A few dressed operators in place of all of T1 and T2: 5 electrons in 5 orbitals of S₃⁻ as a flat ring with equal angles and spacing 2.45 Å

S₃⁻, as a flat ring with equal angles and spacing 2.45 Å. It lies in the xz plane. We keep 5 electrons in 5 localized ROHF/cc-pVDZ orbitals of the doublet, and freeze the other 44. Filled in the mean field: 1 = σ(S1–S3), 2 = σ(S2–S3). Half filled: 3 = σ*(S1–S2–S3). Empty: 4 = pz(S1) − p(S2) + p(S3), 5 = σ*(S2–S3).

H = Σ h_pq E_pq + ½ Σ (pq|rs)(E_pq E_rs − δ_qr E_ps), where E_pq = a_p†a_q + b_p†b_q, and a and b annihilate up and down electrons. Our bounds are for this finite model, defined by these rounded integrals, with h_pq = h_qp, (pq|rs) = (qp|rs) = (rs|pq) and all others zero. Repulsion integrals under 10 were replaced by their mean field. All energies are in millihartree.
h11 = −1534, h22 = −1534, h33 = −1139, h44 = −1173, h55 = −1224, h12 = −69, h13 = −60, h14 = 52, h15 = 73, h23 = 60, h24 = 46, h25 = 82, h34 = 24, h35 = −14, h45 = −44
(11|11) = 413, (11|22) = 286, (11|33) = 291, (11|44) = 337, (11|55) = 297, (22|22) = 414, (22|33) = 291, (22|44) = 276, (22|55) = 358, (33|33) = 292, (33|44) = 286, (33|55) = 286, (44|44) = 354, (44|55) = 288, (55|55) = 354
(12|12) = 14, (13|13) = 48, (14|14) = 56, (15|15) = 26, (23|23) = 48, (24|24) = 11, (25|25) = 71, (34|34) = 26, (35|35) = 26, (45|45) = 33
(11|14) = 11, (11|15) = −20, (11|23) = −36, (11|25) = −41, (11|34) = −34, (11|35) = −20, (11|45) = 35, (22|13) = 36, (22|14) = −35, (22|15) = −21, (22|24) = −23, (22|35) = 40, (44|12) = 17, (44|13) = −22, (44|14) = 38, (44|35) = −21, (55|12) = 14, (55|13) = 22, (55|14) = −27, (55|15) = −22, (55|24) = −22, (55|35) = 21
(12|13) = −11, (12|14) = 10, (12|23) = 12, (13|14) = −44, (13|15) = −25, (13|23) = −21, (13|25) = −20, (13|34) = −13, (13|35) = 23, (13|45) = 13, (14|15) = 26, (14|23) = 17, (14|25) = 19, (14|35) = −19, (14|45) = −13, (15|23) = 12, (15|25) = 21, (15|45) = −18, (23|25) = 51, (23|34) = 26, (23|45) = −26, (25|34) = 24, (25|45) = −40, (34|45) = −21

Can we bound the energy E of the lowest doublet to within 2 with a few well-chosen sums of cubic operators? The variational 2-RDM (two-electron reduced density matrix) lower bound, or bootstrap, is a semidefinite program. Its unknowns are the one- and two-body moments (expectation values), and it minimizes ⟨H⟩ under conditions that the true state meets. The moments that it finds, the minimizer, need not be those of any state. They can be taken real, and averaged over spin rotations. For an open shell, averaging over rotations makes the program smaller but the bound weaker. We start with the sum rules ⟨N⟩ = 5, ⟨E_pq N⟩ = 5⟨E_pq⟩ and ⟨S²⟩ = ¾, and with ⟨O†O⟩ ≥ 0 for every O that removes two electrons (the P condition), adds two (Q) or moves one (G). The three-index conditions T1 and T2 are large, so we impose them only on a few chosen operators, such as eigenvectors of their matrices at the current minimizer. Each can give a separate inequality, or a row of a small matrix, which covers their combinations too. At each step we try further conditions, shortlist them by their results, and from that list keep the cheapest that meets the target, or else the cheapest that gains at least half as much as the best.

For orbital 1, say, α1 = a1†a1, β1 = b1†b1, α1′ = 1 − α1, n1 = E11, m1 = 2 − n1, q1 = n1 − 1, S1 is its spin, and z1, s1 and d1 project on zero, single and double occupation. A configuration lists the number of electrons in each orbital. The upper bound comes from a trial state, here the lowest doublet eigenvector, at −4303.87. Its main configurations, with their weights rounded down, are 22100 85.8%, 22010 5.4%, 22001 1.4%, 20102 1.1%, 02120 1.0%, 21110 0.84%. Numbers are computed in floating point unless they are called proved. Proved bounds are rounded outwards. Unproved energies and gains can be off by 1 in their last digit, as we round them so that they add up. Working uses the printed numbers, an expectation value given without working uses the unrounded moments, and a 0 may be a small number rounded.

Step 1. P, Q and G give −4313.77, which leaves a gap of 9.90. We show a few of the moments, rounded, in units of 10⁻⁴. We mostly pick ones that differ a lot from the trial state's, or that a test below depends on.
moment | meaning | trial state | minimizer
s3 | σ*(S1–S2–S3) singly occupied | 9050 | 9402
z1 | σ(S1–S3) empty | 231 | 350
m1m2 | holes in σ(S1–S3) times holes in σ(S2–S3) | 98 | 647
n4n5 | electrons in orbital 4 times electrons in σ*(S2–S3) | 186 | 824
S1·S4 | spin correlation of σ(S1–S3) and orbital 4 | −25 | 38
S3·S4 | spin correlation of σ*(S1–S2–S3) and orbital 4 | −85 | −263
E51 | an electron from σ(S1–S3) to σ*(S2–S3) | −349 | −324
Against the trial state, the minimizer changes the terms of H that move no electrons by +9.0. Among the others, it saves most on moving an electron from σ(S2–S3) to orbital 4 (−3.8), then an electron from σ(S1–S3) to σ*(S2–S3) (−2.5), then a pair from σ(S2–S3) to σ*(S2–S3) (−2.3).

Erdahl's T1 condition is ⟨O†O + OO†⟩ ≥ 0 for any sum O of products of three annihilators. The three-body terms cancel. T2 is like T1, but for products of a creator followed by two annihilators.
We count one eigenvector for each spin multiplet, and mark the quartets with a star. T1's lowest eigenvalues are −267, −220, −188, −146, −122, −115, −101. T2's lowest eigenvalues are −308, −302, −294, −278, −266, −256, −242.

To find the numbered tests, we scan thousands of simple three-index inequalities at the minimizer, and pick a few that it breaks, favouring short ones with a large estimated gain.

T2′ extends T2 by letting each of its two squares add its own single annihilators, on any of the same orbitals, to O.
(1) This tests the amplitude for moving two electrons from σ(S2–S3) and orbital 4 to σ(S1–S3) and σ*(S2–S3) with the T2′ operators u = a1E14, v = m1a4 and w = E25a1, writing (u,v) for ⟨u†v + vu†⟩.
(u,u) = ⟨m1 − z1 − 2 S1·S4⟩ = 776 − 350 − 2(38) = 350
(v,v) = ⟨m1 + 2 z1⟩ = 776 + 2(350) = 1476
(w,w) = ⟨m1 − ½ m1m2 − ½ m1n5 + ½ m2n5 − 2 S2·S5⟩ = 776 − ½(647) − ½(817) + ½(1259) − 2(8) = 657.5
(u,v) = ⟨½ m1 + z1⟩ = ½(776) + 350 = 738
(u,w) = ⟨E52E14⟩ = 283
(v,w) = ⟨½ E52E14⟩ = ½(283) = 141.5
For O = 4u − 2v − w, (O,O) = 16(350) + 4(1476) + 657.5 − 16(738) − 8(283) + 4(141.5) = −1344.5, which is impossible. The trial state gives 1889. Mixing in 1344.5/3233.5 ≈ 42% of the trial state would repair it, so alone it can close at most that much of the gap.

Three sets in braces give the orbitals for each of O's three factors. Eigenvectors halfway to the trial state are taken at the mean of its moments and the minimizer's.
A condition's cost is its number of Lagrange multipliers: one for an equation or inequality, and r(r + 1)/2 for each spin block with r rows, which makes 1000 for P, Q and G. Its gain is the rise in the bound when we add it and solve again.
To search for good orbitals for a type of condition, we estimate the gains of many choices, solve with up to three of the most promising, and list the best. Other candidates may just take the orbitals of a numbered test. In all we solve with 12 conditions, and list 11.
condition | cost | gain
lowest T2 eigenvector | 1 | 1.31
(1) alone | 1 | 0.05
5 lowest T1 eigenvectors as separate inequalities | 5 | 2.08
5 lowest T2 eigenvectors as separate inequalities | 5 | 2.12
5 lowest T1 eigenvectors as one matrix | 15 | 2.38
5 lowest T1 eigenvectors halfway to the trial state as one matrix | 15 | 2.77
5 lowest T2 eigenvectors as one matrix | 15 | 2.33
5 lowest T2 eigenvectors halfway to the trial state as one matrix | 15 | 2.70
T2 on {1}†{1}{1,4,5} | 18 | 0.12
10 lowest T1 eigenvectors as one matrix | 46 | 3.30
T2′ on the commutators [H, a_p] | 120 | 0.02
We keep the 5 lowest T2 eigenvectors as separate inequalities, and the gap falls to 7.78.

Step 2.
moment | meaning | trial state | minimizer
n5 | electrons in σ*(S2–S3) | 711 | 927
s3 | σ*(S1–S2–S3) singly occupied | 9050 | 9264
S3·S5 | spin correlation of σ*(S1–S2–S3) and σ*(S2–S3) | −47 | −142
E51 | an electron from σ(S1–S3) to σ*(S2–S3) | −349 | −373
E53m3 | an electron from σ*(S1–S2–S3) to σ*(S2–S3), times holes in σ*(S1–S2–S3) | −1097 | −634

T1's lowest eigenvalues are −186, −154, −112, −80, −77*, −67, −52. T2's lowest eigenvalues are −202, −160, −153, −146, −133, −126, −124. The lowest eigenvector of T2 begins 0.40 a2†a3b2 − 0.37 a5†b3a3 − 0.29 a2†b3a2 + 0.15 a2†a4b2 − 0.15 a2†b2a1. These terms carry 43% of its weight, and on their own give ⟨O†O + OO†⟩ = 715, so the small terms are what makes it negative.

(2) This tests the amplitude for moving an electron from σ*(S1–S2–S3) to σ*(S2–S3) with the T1 operators u = a2a3b3, v = a2b3a5 and w = a2a5b5.
(u,u) = ⟨α2α3β3 + α2′α3′β3′⟩ = ⟨½ + ½ q3 − ½ s3 − ½ m2q3⟩ = −1, which is already impossible
(v,v) = ⟨α2β3α5 + α2′β3′α5′⟩ = ⟨¼ m2 + ¼ n5 − ¼ m2q3 − ¼ m2n5 + ¼ q3n5 − ⅓ S2·S3 + ⅓ S2·S5 − ⅓ S3·S5⟩ = 123
(w,w) = ⟨α2α5β5 + α2′α5′β5′⟩ = ⟨½ m2 + d5 − ½ m2n5⟩ = 62
(u,v) = ⟨a5†a3α2′ − a5†a3β3⟩ = ⟨−½ E53 + ½ E53m3 + ⅙ E53m2 + ⅙ E52E23⟩ = 122
(u,w) = ⟨a5†b5†b3a3⟩ = ⟨½ E53²⟩ = 29
(v,w) = ⟨b5†b3α2′ − b5†b3α5⟩ = ⟨−½ E53n5 + ⅓ E53m2 − ⅙ E52E23⟩ = 78
For O = 4u − 3v + w, (O,O) = 16(−1) + 9(123) + 62 − 24(122) + 8(29) − 6(78) = −2011, which is impossible. The trial state gives 1173.

We solve with 12 conditions, and list 10.
condition | cost | gain
lowest T1 eigenvector | 1 | 0.65
5 lowest T1 eigenvectors as separate inequalities | 5 | 0.89
5 lowest T2 eigenvectors as separate inequalities | 5 | 0.72
(2) with any coefficients | 6 | 0.19
10 lowest T2 eigenvectors as separate inequalities | 10 | 1.16
5 lowest T1 eigenvectors as one matrix | 11 | 1.31
5 lowest T1 eigenvectors halfway to the trial state as one matrix | 11 | 1.47
5 lowest T2 eigenvectors as one matrix | 15 | 0.86
T1 on {2}{3,5}{1,3,5} | 42 | 0.62
5 lowest T2 eigenvectors in one matrix with those kept | 55 | 1.17
We keep the 5 lowest T1 eigenvectors as separate inequalities, and the gap falls to 6.89.

Step 3.
moment | meaning | trial state | minimizer
m2n5 | holes in σ(S2–S3) times electrons in σ*(S2–S3) | 784 | 1076
n4n5 | electrons in orbital 4 times electrons in σ*(S2–S3) | 186 | 557
q3n5 | excess electrons in σ*(S1–S2–S3) times electrons in σ*(S2–S3) | −151 | −473
E53m2 | an electron from σ*(S1–S2–S3) to σ*(S2–S3), times holes in σ(S2–S3) | 268 | 455
E32E52 | electrons from σ(S2–S3) to σ*(S1–S2–S3) and from σ(S2–S3) to σ*(S2–S3) | −993 | −1194

T1's lowest eigenvalues are −148, −115, −106, −85, −70, −57, −46*. T2's lowest eigenvalues are −178, −163, −154, −141, −140, −131, −119. The lowest eigenvector of T2 begins 0.25 a5†a5b2 + 0.24 a3†a3b2 + 0.23 b3†b3b2 + 0.23 b3†b5b2 + 0.22 b5†b5b2. These terms carry 27% of its weight, and on their own give ⟨O†O + OO†⟩ = 639.

(3) This tests the amplitude for moving an electron from σ*(S1–S2–S3) to σ*(S2–S3) with the T1 operators u = a2b3a5, v = a2a5b5 and w = a2a3b3.
(u,u) = ⟨α2β3α5 + α2′β3′α5′⟩ = ⟨¼ m2 + ¼ n5 − ¼ m2q3 − ¼ m2n5 + ¼ q3n5 − ⅓ S2·S3 + ⅓ S2·S5 − ⅓ S3·S5⟩ = 87
(v,v) = ⟨α2α5β5 + α2′α5′β5′⟩ = ⟨½ m2 + d5 − ½ m2n5⟩ = 119
(w,w) = ⟨α2α3β3 + α2′α3′β3′⟩ = ⟨½ + ½ q3 − ½ s3 − ½ m2q3⟩ = 213
(u,v) = ⟨b5†b3α2′ − b5†b3α5⟩ = ⟨−½ E53n5 + ⅓ E53m2 − ⅙ E52E23⟩ = 78
(u,w) = ⟨a5†a3α2′ − a5†a3β3⟩ = ⟨−½ E53 + ½ E53m3 + ⅙ E53m2 + ⅙ E52E23⟩ = 81
(v,w) = ⟨a5†b5†b3a3⟩ = ⟨½ E53²⟩ = −82
For O = 2u − 2v − w, (O,O) = 4(87) + 4(119) + 213 − 8(78) − 4(81) + 4(−82) = −239, which is impossible. The trial state gives 317. So alone it can close at most 239/556 ≈ 43% of the gap.

We solve with 12 conditions, and list 10.
condition | cost | gain
lowest T1 eigenvector | 1 | 0.28
lowest T2 eigenvector | 1 | 0.31
(3) alone | 1 | 0.04
5 lowest T1 eigenvectors as separate inequalities | 5 | 0.54
5 lowest T2 eigenvectors as separate inequalities | 5 | 0.48
5 lowest T1 eigenvectors as one matrix | 15 | 0.69
5 lowest T2 eigenvectors as one matrix | 15 | 0.55
T2 on {1}†{1}{1,4,5} | 18 | 0.01
5 lowest T1 eigenvectors in one matrix with those kept | 46 | 1.01
5 lowest T2 eigenvectors in one matrix with those kept | 55 | 0.95
We keep the 5 lowest T1 eigenvectors as separate inequalities, and the gap falls to 6.35.

Step 4.
moment | meaning | trial state | minimizer
z1 | σ(S1–S3) empty | 231 | 299
n4n5 | electrons in orbital 4 times electrons in σ*(S2–S3) | 186 | 589
S1·S3 | spin correlation of σ(S1–S3) and σ*(S1–S2–S3) | −12 | −57
S3·S5 | spin correlation of σ*(S1–S2–S3) and σ*(S2–S3) | −47 | −143
E32E52 | electrons from σ(S2–S3) to σ*(S1–S2–S3) and from σ(S2–S3) to σ*(S2–S3) | −993 | −1166
Against the trial state, the minimizer changes the terms of H that move no electrons by +4.9. Among the others, it saves most on moving two electrons from σ(S2–S3) to σ*(S1–S2–S3) and σ*(S2–S3) (−1.8), then an electron from σ(S1–S3) to σ*(S2–S3) (−1.7), then an electron from σ(S1–S3) to orbital 4 (−1.2).

T1's lowest eigenvalues are −135, −114, −84, −69, −64*, −61, −49. T2's lowest eigenvalues are −185, −156, −148, −135, −124, −117, −109. The lowest eigenvector of T2 begins 0.37 a2†a3b2 − 0.31 a3†b5a2 − 0.29 a2†b3a2 + 0.27 a4†b5a2 − 0.24 b3†b5b2. These terms carry 45% of its weight, and on their own give ⟨O†O + OO†⟩ = 813.

(4) This tests the amplitude for moving an electron from σ(S1–S3) to σ*(S2–S3) with the T2 operators u = b1†a1a3, v = b1†a3a5 and w = b5†a1a3.
(u,u) = ⟨α1β1′α3 + α1′β1α3′⟩ = ⟨½ m1 − z1 + ⅔ S1·S3⟩ = −1, which is already impossible
(v,v) = ⟨β1′α3α5 + β1α3′α5′⟩ = ⟨½ − ¼ m1 − ½ q3 − ¼ n5 + ¼ m1q3 + ¼ m1n5 + ¼ q3n5 + ⅓ S1·S3 + ⅓ S1·S5 + ⅓ S3·S5⟩ = 4959
(w,w) = ⟨α1α3β5′ + α1′α3′β5⟩ = ⟨½ − ¼ m1 + ½ q3 − ¼ n5 − ¼ m1q3 + ¼ m1n5 − ¼ q3n5 + ⅓ S1·S3 + ⅓ S1·S5 + ⅓ S3·S5⟩ = 4421
(u,v) = ⟨a5†a1 − a5†a1β1′ − a5†a1α3⟩ = ⟨⅓ E51 − ½ E51m1 − ⅙ E51q3 + ⅙ E31E53⟩ = −306
(u,w) = ⟨b5†b1α1′ − b5†b1α3⟩ = ⟨−⅓ E51 + ½ E51m1 − ⅓ E51q3 − ⅙ E31E53⟩ = 276
(v,w) = ⟨a5†b5†b1a1⟩ = ⟨½ E51²⟩ = −405
For O = 18u + v − w, (O,O) = 324(−1) + 4959 + 4421 + 36(−306) − 36(276) − 2(−405) = −11086, which is impossible. The trial state gives 16883. So alone it can close at most 11086/27969 ≈ 40% of the gap.

We solve with 12 conditions, and list 10.
condition | cost | gain
(4) alone | 1 | 0.02
5 lowest T1 eigenvectors as separate inequalities | 5 | 0.31
5 lowest T2 eigenvectors as separate inequalities | 5 | 0.35
5 lowest T1 eigenvectors as one matrix | 11 | 0.44
5 lowest T2 eigenvectors as one matrix | 15 | 0.47
5 lowest T2 eigenvectors halfway to the trial state as one matrix | 15 | 0.52
T2 on {1}†{1}{1,4,5} | 18 | 0.02
10 lowest T1 eigenvectors as one matrix | 39 | 0.82
5 lowest T2 eigenvectors in one matrix with those kept | 55 | 0.74
5 lowest T1 eigenvectors in one matrix with those kept | 94 | 1.09
We keep the 10 lowest T1 eigenvectors as one matrix, and the gap falls to 5.53.

Step 5.
moment | meaning | trial state | minimizer
n4 | electrons in orbital 4 | 1125 | 1320
z1 | σ(S1–S3) empty | 231 | 295
z2 | σ(S2–S3) empty | 209 | 273
n4n5 | electrons in orbital 4 times electrons in σ*(S2–S3) | 186 | 425
E32E52 | electrons from σ(S2–S3) to σ*(S1–S2–S3) and from σ(S2–S3) to σ*(S2–S3) | −993 | −1209

T1's lowest eigenvalues are −114, −92, −59, −42, −35, −35*, −31. T2's lowest eigenvalues are −143, −136, −115, −110, −94, −85, −75. The lowest eigenvector of T2 begins 0.34 a3†a3b1 + 0.34 b3†b3b1 − 0.24 b3†b5b1 − 0.22 a2†b3a3 + 0.19 a1†b1a1. These terms carry 37% of its weight, and on their own give ⟨O†O + OO†⟩ = 356.

(5) This tests the amplitude for moving an electron from σ(S1–S3) to σ(S2–S3) with the T2 operators u = b1†a1a2, v = b2†a1a2 and w = b1†a2a5.
(u,u) = ⟨α1β1′α2 + α1′β1α2′⟩ = ⟨½ m1 − z1 + ⅔ S1·S2⟩ = ½(686) − 295 + ⅔(−35) ≈ 24.7
(v,v) = ⟨α1α2β2′ + α1′α2′β2⟩ = ⟨½ m2 − z2 + ⅔ S1·S2⟩ = ½(731) − 273 + ⅔(−35) ≈ 69
(w,w) = ⟨β1′α2α5 + β1α2′α5′⟩ = ⟨½ m2 − ¼ m1m2 + ¼ m1n5 − ¼ m2n5 + ⅓ S1·S2 + ⅓ S1·S5 + ⅓ S2·S5⟩ = ½(731) − ¼(127) + ¼(395) − ¼(1037) + ⅓(−35) + ⅓(6) + ⅓(−72) ≈ 140
(u,v) = ⟨−b2†b1 + b2†b1α1′ + b2†b1α2′⟩ = ⟨−½ E21 + ½ m2E21 + ½ E21m1⟩ = −½(102) + ½(−31) + ½(27) = −53
(u,w) = ⟨−a5†a1β1′ + a5†a1α2′⟩ = ⟨−½ E51m1 + ⅙ E51m2 + ⅙ E52E21⟩ = −½(33) + ⅙(−52) + ⅙(−91) ≈ −40
(v,w) = ⟨a5†b2†b1a1⟩ = ⟨½ E21E51⟩ = ½(−39) = −19.5
For O = 3u + 2v + w, (O,O) = 9(24.7) + 4(69) + 140 + 12(−53) + 6(−40) + 4(−19.5) ≈ −316, which is impossible. The trial state gives 579. So alone it can close at most 316/895 ≈ 35% of the gap.

We solve with 11 conditions, and list 10.
condition | cost | gain
(5) alone | 1 | 0.02
5 lowest T1 eigenvectors as separate inequalities | 5 | 0.40
5 lowest T2 eigenvectors as separate inequalities | 5 | 0.47
5 lowest T1 eigenvectors halfway to the trial state as one matrix | 11 | 0.47
5 lowest T1 eigenvectors as one matrix | 15 | 0.58
5 lowest T2 eigenvectors as one matrix | 15 | 0.58
5 lowest T2 eigenvectors halfway to the trial state as one matrix | 15 | 0.63
T2 on {1,2}†{2}{1,5} | 46 | 0.04
5 lowest T2 eigenvectors in one matrix with those kept | 55 | 0.72
5 lowest T1 eigenvectors in one matrix with those kept | 259 | 1.51
We keep the 5 lowest T1 eigenvectors in one matrix with those kept, and the gap falls to 4.02.

Step 6.
moment | meaning | trial state | minimizer
n5 | electrons in σ*(S2–S3) | 711 | 860
s3 | σ*(S1–S2–S3) singly occupied | 9050 | 9199
z1 | σ(S1–S3) empty | 231 | 279
z2 | σ(S2–S3) empty | 209 | 250
E32E52 | electrons from σ(S2–S3) to σ*(S1–S2–S3) and from σ(S2–S3) to σ*(S2–S3) | −993 | −1161

T1's lowest eigenvalues are −36, −17, −15*, −11, −10, −8.2, −7.0. T2's lowest eigenvalues are −101, −94, −82, −69, −60, −59, −48*. The lowest eigenvector of T2 begins 0.34 a3†a3b1 + 0.33 b3†b3b1 + 0.30 a1†b1a1 − 0.20 a1†a3b1 + 0.19 b4†b4b1. These terms carry 39% of its weight, and on their own give ⟨O†O + OO†⟩ = 159.

(6) This tests the amplitude for moving an electron from σ(S1–S3) to σ(S2–S3) with the T2 operators u = b1†a1a2, v = b2†a1a2 and w = b5†a1a5.
(u,u) = ⟨α1β1′α2 + α1′β1α2′⟩ = ⟨½ m1 − z1 + ⅔ S1·S2⟩ = ½(643) − 279 + ⅔(−3) = 40.5
(v,v) = ⟨α1α2β2′ + α1′α2′β2⟩ = ⟨½ m2 − z2 + ⅔ S1·S2⟩ = ½(681) − 250 + ⅔(−3) = 88.5
(w,w) = ⟨α1α5β5′ + α1′α5′β5⟩ = ⟨½ n5 − d5 + ⅔ S1·S5⟩ = ½(860) − 189 + ⅔(24) = 257
(u,v) = ⟨−b2†b1 + b2†b1α1′ + b2†b1α2′⟩ = ⟨−½ E21 + ½ m2E21 + ½ E21m1⟩ = −½(101) + ½(−37) + ½(20) = −59
(u,w) = ⟨−a2†b5†b1a5⟩ = ⟨−⅙ E21n5 − ⅓ E51E25⟩ = −⅙(−90) − ⅓(172) ≈ −42
(v,w) = ⟨−a2†b5†b2a5⟩ = ⟨⅔ S2·S5⟩ = ⅔(−67) ≈ −45
For O = 3u + 2v + w, (O,O) = 9(40.5) + 4(88.5) + 257 + 12(−59) + 6(−42) + 4(−45) = −164.5, which is impossible. The trial state gives 545. So alone it can close at most 164.5/709.5 ≈ 23% of the gap.

We solve with 11 conditions, and list 10.
condition | cost | gain
lowest T1 eigenvector | 1 | 0.08
lowest T2 eigenvector | 1 | 0.39
(6) alone | 1 | 0.01
5 lowest T1 eigenvectors as separate inequalities | 5 | 0.11
5 lowest T2 eigenvectors as separate inequalities | 5 | 0.63
5 lowest T1 eigenvectors as one matrix | 11 | 0.12
5 lowest T2 eigenvectors as one matrix | 15 | 0.72
T2 on {1}†{1,2}{4,5} | 46 | 0.04
5 lowest T2 eigenvectors in one matrix with those kept | 55 | 0.75
5 lowest T1 eigenvectors in one matrix with those kept | 361 | 0.29
We keep the lowest T2 eigenvector, and the gap falls to 3.63.

We stop here, at our limit of six steps.

These six additions cost 314, and fall short of the target. Leaving out each addition in turn would lose 0.00, 0.00, 0.00, 0.00, 1.77 and 0.39. For comparison, P, Q and G would leave 3.57 with all of T1 at a cost of 875, or 0.65 with all of T2′ at a cost of 10455.

For the member of the multiplet with Sz = S, which S₊ annihilates, instead of the average over rotations, P, Q and G alone would cost 2795 and leave an energy gap of 4.31.

For the conditions that we kept, the Lagrange multipliers write H as a constant plus terms with nonnegative expectation values (a sum-of-squares certificate, too long to print). Rounding them and the trial state, checking in exact arithmetic and rounding the result outwards proves −4307.50 ≤ E ≤ −4303.86.
Evaluating the certificate in the trial state shows where the remaining gap is, rounded so as to add up: 0.10 in P, 0.48 in Q, 1.65 in G, 0.01 in step 4's addition, 1.13 in step 5's addition and 0.26 in step 6's addition. The other conditions have under 0.01 each.